The magnetization curve of a spin-½ Heisenberg strip with four sites, one triangle and two pendant spins per cell

Each cell n ∈ ℤ has spins aₙ, bₙ, cₙ and dₙ of length ½ (ħ = 1), and

H = H₀ − h Sᶻ_total, with H₀ = Σₙ [aₙ·bₙ + bₙ·cₙ + bₙ·dₙ + dₙ·bₙ₊₁ + 0.75 dₙ·dₙ₊₁].

Bound M, the ground state's Sᶻ per cell, for h ≥ 0.

Bounds on energies, M and h are rounded outwards (lower ones down, upper ones up). Widths come from the printed bounds.

Let e(h) be the ground-state energy per cell. At h = 2, the translates of

K = a₂·b₂ + 0.3 b₁·c₁ + 0.7 b₂·c₂ + 0.6 b₁·d₁ + 0.4 b₂·d₂ + d₁·b₂ + 0.75 d₁·d₂ − 2 aᶻ₂ − 0.5 bᶻ₁ − 1.5 bᶻ₂ − 0.7 cᶻ₁ − 1.3 cᶻ₂ − 1.7 dᶻ₁ − 0.3 dᶻ₂

add up to H. The lowest sectors of K begin at −3.234 for total Sᶻ = ½ (35 states), −3.343 for 3/2 (21), −3.347 for 5/2 (7) and −2.8125 for 7/2 (1). So e(2) ≥ −3.347.

Below, L ≤ e comes in the same way from clusters of up to ten spins, with the best added operator that cancels between translates. These are separate certificates, which are not printed, and L(2) = −3.3111 improves on the bound from K. A matrix-product state with ⟨H₀⟩ ≤ ε and magnetization m (both rounded safely) gives e ≤ U = ε − hm, rounded up. Reversing all spins shows that M ≥ 0 for h > 0. A ground state at h is a trial state at h′, so (h′ − h)M ≤ U(h) − L(h′), and the best h′ on each side gives the last column. A cluster certificate proves M = 2 for h > 2.781.

h | ε | m | U | L | proved M
0 | −1.4291 | 0.5391 | −1.4291 | −1.467 | within ±0.76
0.25 | −1.4074 | 0.7243 | −1.5884 | −1.619 | 0.48 to 0.90
0.5 | −1.31 | 1 | −1.81 | −1.8129 | 0.76 to 1.01
0.75 | −1.31 | 1 | −2.06 | −2.062 | 0.988 to 1.001
1 | −1.31 | 1 | −2.31 | −2.3116 | 0.9942 to 1.0011
1.25 | −1.31 | 1 | −2.56 | −2.5613 | 0.9961 to 1.0015
1.5 | −1.31006 | 1 | −2.81006 | −2.81102 | 0.9974 to 1.0021
1.75 | −1.31006 | 1 | −3.06006 | −3.06092 | 0.9980 to 1.0042
2 | −1.31 | 1 | −3.31 | −3.3111 | 0.99 to 1.25
2.25 | −0.6899 | 1.2917 | −3.5962 | −3.622 | 1.14 to 1.46
2.5 | −0.3391 | 1.4395 | −3.9378 | −3.96 | 1.26 to 1.56
2.75 | 0.3159 | 1.6855 | −4.3192 | −4.3262 | 1.43 to 1.98
3 | 1.1875 | 2 | −4.8125 | −4.8125 | 2

The trial energy −1.31006 − h exceeds L(0.5) by at most 0.00284 and L(2) by at most 0.00104, so 1 − 0.00284/(h − 0.5) ≤ M ≤ 1 + 0.00104/(2 − h) in between. For 0.875 ≤ h ≤ 1.625, this keeps M within 0.992 to 1.003, where 1 is 1/2 of saturation. The trial state at h = 1.5 has, averaged over n, ⟨aᶻₙ⟩ = 0.443, ⟨bᶻₙ⟩ = −0.290, ⟨cᶻₙ⟩ = 0.443, ⟨dᶻₙ⟩ = 0.405, ⟨aₙ·bₙ⟩ = −0.385, ⟨bₙ·cₙ⟩ = −0.385, ⟨bₙ·dₙ⟩ = −0.344, ⟨dₙ·bₙ₊₁⟩ = −0.344 and ⟨dₙ·dₙ₊₁⟩ = 0.197.

At h = 1.25, the rows 0.5 and 2 give (−1.8129 + 2.56)/0.75 ≤ M ≤ (−2.56 + 3.3111)/0.75. That interval depends on the cluster (a run of sites in the order a₁, b₁, c₁, d₁, a₂, …) as follows. The row b₁…d₂ beats the −3.347 of K on the same cluster, because K has only simple weights and no other added operator.

best of up to three clusters of each length, by the sum of both L | L(0.5) | L(2) | M(1.25) | width, as a part of saturation | time
d₁…d₂ | −1.841 | −3.475 | 0.95 to 1.22 | 14% | 0.09 s
c₁…d₂ | −1.838 | −3.457 | 0.96 to 1.20 | 12% | 0.2 s
b₁…d₂ | −1.836 | −3.339 | 0.965 to 1.039 | 3.7% | 0.3 s
b₁…a₃ | −1.832 | −3.333 | 0.970 to 1.031 | 3.1% | 0.6 s
b₁…b₃ | −1.83 | −3.31851 | 0.973 to 1.012 | 2.0% | 2 s
first table (up to 10 spins) | −1.8129 | −3.3111 | 0.9961 to 1.0015 | 0.27% | 9 s

The rounded table can't prove an exactly flat plateau, but it limits how wide one can be. A state of magnetization M has ⟨H₀⟩ ≥ L + hM for every row of the first table. To be a ground state it must lie at or below every trial energy, which is possible only between the fields listed here for chosen values of M.

M | ⟨H₀⟩ ≥ | lowest h | highest h
0 | −1.467 | 0 | (−1.4291 + 1.467)/0.5391 ≤ 0.08
1 | −1.31092 | (−1.31092 + 1.4074)/(1 − 0.7243) ≥ 0.34 | (−0.6899 + 1.31092)/(1.2917 − 1) ≤ 2.13